An off-centre donor in a flat parabolic wire

The confinement has ω_x = 1. In effective atomic units and without spin, H = ½p² + ½(x − 1)² − 1/r. Enclose E, the lowest level with odd parity under y → −y, in the 2D continuum.

Bounds, including intermediate ones, are rounded outwards (lower ones down, upper ones up), and each ε up to which W ≥ 0 is proved is rounded down. Gaps and percentages come from the printed numbers.

Expanded, H = H₀ − 1/r with H₀ = ½p² + ½x² − x + 0.5. Its normal modes have Ω = 1 along x, and motion along y is free. So its spectrum in the sector starts at E₀ = 0.5.

Dropping the harmonic terms leaves the Coulomb level n = 3/2, so E ≥ −2/9. Giving 0.345p² to the attraction puts its level n = 3/2 at −(2/9)/0.69. Then H₀ − 0.345p² starts at 0.5·√0.31 ≥ 0.2783. Together, E ≥ −0.0438. From above, the trial function r e^(−λr) with n, abs(m) = 3/2, 1 has ⟨H⟩ = 0.5λ² − (2/3)λ + 0.5 + 0.625/λ², and λ = 1.3 gives E ≤ 0.8482.

To prove E ≥ ε, show that H − ε has no negative eigenvalue. For a share t of the kinetic energy, write H − ε = [t(p² + λ²)/2 − 1/r] + W. The bracket is diagonal in the Sturmians, which are Coulomb functions with the common exponent λ and ⟨1/r⟩ = 1. Its entries are tλn − 1, with n = radial nodes + |m| + ½, so only the first few are negative. If W ≥ 0, then W ≥ WP(PWP)⁻¹PW for any projector P (Aronszajn), and with P on a few Sturmians that leaves a finite matrix. For one function φ, with w = ⟨s, Wφ⟩ on each Sturmian s, the determinant changes sign, so that one negative eigenvalue is lifted, if ⟨φ, Wφ⟩ + Σw²/(tλn − 1) < 0. Sturmians left out of a table have w = 0.

Take t = 0.34, λ = 1.5 and ε = 0. Then H₀ − 0.17p² starts at 0.5·√0.66 ≥ 0.40620. That is at least ε + tλ²/2 = 0.3825, so W ≥ 0. For the single Sturmian φ with n, abs(m) = 3/2, 1,
  Wφ = [1.485/r − 0.625 + ½x² − x]φ.
The table has each operator's element between s and φ at λ = 1. By scaling, w is their sum with the weights −0.625/1.5 ≈ −0.416667, 0.5/1.5³ ≈ 0.148148 and −1/1.5² ≈ −0.444444, plus 1.485 for s = φ.
s (n, abs(m)) | overlap | x² | x | w | tλn − 1 | w²/(tλn − 1)
3/2, 1 | 3/2 | 15/8 | 0 | 1.1378 | −0.235 | −5.5089
5/2, 1 | −√3/2 | −15√3/8 | 0 | −0.12028 | 0.275 | 0.052608
5/2, 2 | 0 | 0 | 5√3/4 | −0.96225 | 0.275 | 3.3670
7/2, 1 | 0 | 15√6/16 | 0 | 0.34021 | 0.785 | 0.14744
7/2, 2 | 0 | 0 | −√15/4 | 0.43033 | 0.785 | 0.23590
7/2, 3 | 0 | 21√10/16 | 0 | 0.61489 | 0.785 | 0.48164
9/2, 1 | 0 | −3√10/16 | 0 | −0.087841 | 1.295 | 0.00596
9/2, 3 | 0 | −3√70/16 | 0 | −0.23241 | 1.295 | 0.041710
The last column and ⟨φ, Wφ⟩ = 1.1378 add up to −0.039 < 0. That lifts the bracket's only negative entry, so E ≥ 0.

A mixture φ = Σ c·s does better, at t = 0.35, λ = 1.3 and ε = 0.09. Then H₀ − 0.175p² starts at 0.5·√0.65 ≥ 0.40311. That covers ε + tλ²/2 = 0.38575. With ⟨X⟩ for ⟨s, Xφ⟩ at λ = 1.3,
  w = ⟨s, Wφ⟩ = 0.845·n·c − 0.435⟨1⟩ + 0.5⟨x²⟩ − ⟨x⟩.
s (n, abs(m)) | c | ⟨1⟩ | ⟨x²⟩ | ⟨x⟩ | w | tλn − 1 | w²/(tλn − 1)
3/2, 1 | 4 | 4.615 | 3.414 | 1.281 | 3.488 | −0.3175 | −38.32
5/2, 1 | 0 | −2.6647 | −5.9128 | −2.2189 | 0.4216 | 0.1375 | 1.293
5/2, 2 | 1 | 1.9231 | 5.9741 | 5.1244 | −0.8614 | 0.1375 | 5.396
7/2, 1 | 0 | 0 | 4.181 | 1.569 | 0.5215 | 0.5925 | 0.4590
7/2, 2 | 0 | −0.8600 | −8.015 | −2.292 | −1.341 | 0.5925 | 3.035
7/2, 3 | 0 | 0 | 7.557 | 2.836 | 0.9425 | 0.5925 | 1.499
9/2, 1 | 0 | 0 | −1.0795 | −0.40512 | −0.1346 | 1.0475 | 0.017
9/2, 2 | 0 | 0 | 4.627 | 0 | 2.314 | 1.0475 | 5.112
9/2, 3 | 0 | 0 | −2.8561 | −1.0718 | −0.3563 | 1.0475 | 0.12
9/2, 4 | 0 | 0 | 5.247 | 0 | 2.624 | 1.0475 | 6.573
11/2, 2 | 0 | 0 | −1.0098 | 0 | −0.5049 | 1.5025 | 0.1697
11/2, 4 | 0 | 0 | −1.749 | 0 | −0.8745 | 1.5025 | 0.5090
Here Σ cw = 13.09 and the last column sums to −14.14. Their total is negative, so E ≥ 0.09.

Now P takes all Sturmians with n ≤ N. The upper bound is Rayleigh–Ritz's in the same shells, with its own λ, and both are checked in interval arithmetic.
N | functions | λ | t | lower | upper | gap/binding | seconds, given λ
3/2 | 1 | 1.6 | 0.31 | 0.01 | 0.85 | 2.9 | 0.01
5/2 | 3 | 1.6 | 0.25 | 0.11 | 0.36 | 0.87 | 0.01
7/2 | 6 | 1.3 | 0.31 | 0.141 | 0.34 | 0.70 | 0.01
11/2 | 15 | 1.5 | 0.23 | 0.179 | 0.246 | 0.23 | 0.01
15/2 | 28 | 1.5 | 0.22 | 0.194 | 0.225 | 0.11 | 0.01
21/2 | 55 | 2 | 0.128 | 0.2088 | 0.2160 | 0.025 | 0.03
29/2 | 105 | 2.5 | 0.084 | 0.2130 | 0.21449 | 0.0052 | 0.03
41/2 | 210 | 2.5 | 0.084 | 0.214161 | 0.214255 | 3.3e-4 | 0.07
57/2 | 406 | 2.5 | 0.084 | 0.2142371 | 0.21424084 | 1.3e-5 | 0.2
73/2 | 666 | 3 | 0.06 | 0.21424036 | 0.21424051 | 5.2e-7 | 0.8
The binding energy obeys 0.28575949 ≤ E₀ − E ≤ 0.28575964, and relative gaps use its lower end. The earlier lower bounds fall short of the best upper one by 153% (free atom), 90% (shared kinetic energy), 75% (one-function projection) and 43% (mixture). For a host like GaAs (mass 0.067, permittivity 12.5) the energy unit is 11.7 meV, so this level lies about 3.34 meV below E₀.

Keeping only the lowest angular momenta, at N = 41/2 and the same λ, with t searched afresh:
max abs(m) | its weight in ψ at N = 73/2 (uncertified) | lower | upper
1 | 0.6721 | −0.08 | 0.80
2 | 0.2087 | 0.09 | 0.33
3 | 0.0406 | 0.121 | 0.32
4 | 0.0559 | 0.162 | 0.247
5 | 0.0038 | 0.174 | 0.243

At N = 41/2 and λ = 2.5, a small t leaves more Sturmians with tλn < 1, and a large t makes W ≥ 0 fail sooner:
t | 1/(tλ) | W ≥ 0 is proved up to ε = | lower
0.008 | 50.0 | 0.4729 | none found
0.02 | 20.0 | 0.4324 | −0.43
0.05 | 8.00 | 0.3310 | 0.21394
0.084 | 4.76 | 0.2160 | 0.214161
0.16 | 2.50 | −0.0418 | −0.042

The best Ritz function's moments (uncertified), with the first trial's in brackets, are ⟨1/r⟩ ≈ 0.475 (0.867), ⟨x²⟩ ≈ 1.30 (0.740), ⟨y²⟩ ≈ 7.38 (2.22) and ⟨x⟩ ≈ 0.896 (0).

Other levels, bounded the same way:
sector | level | lower | upper | level − E ≥ | ≤
even in y | 1 | −1.47159 | −1.47158 | −1.68584 | −1.68582

The sector's lowest level of H + gx is concave in g, and its slope is the mean ⟨x⟩. So the chords between lower bounds at ±g and E ≤ 0.21424051 enclose that mean.
g | lower at g | lower at −g | mean ≥ | ≤
0.3 | 0.43901067 | −0.10037319 | 0.74 | 1.05
0.03 | 0.24067457 | 0.18690566 | 0.881 | 0.912
0.003 | 0.21692421 | 0.21154750 | 0.8945 | 0.8977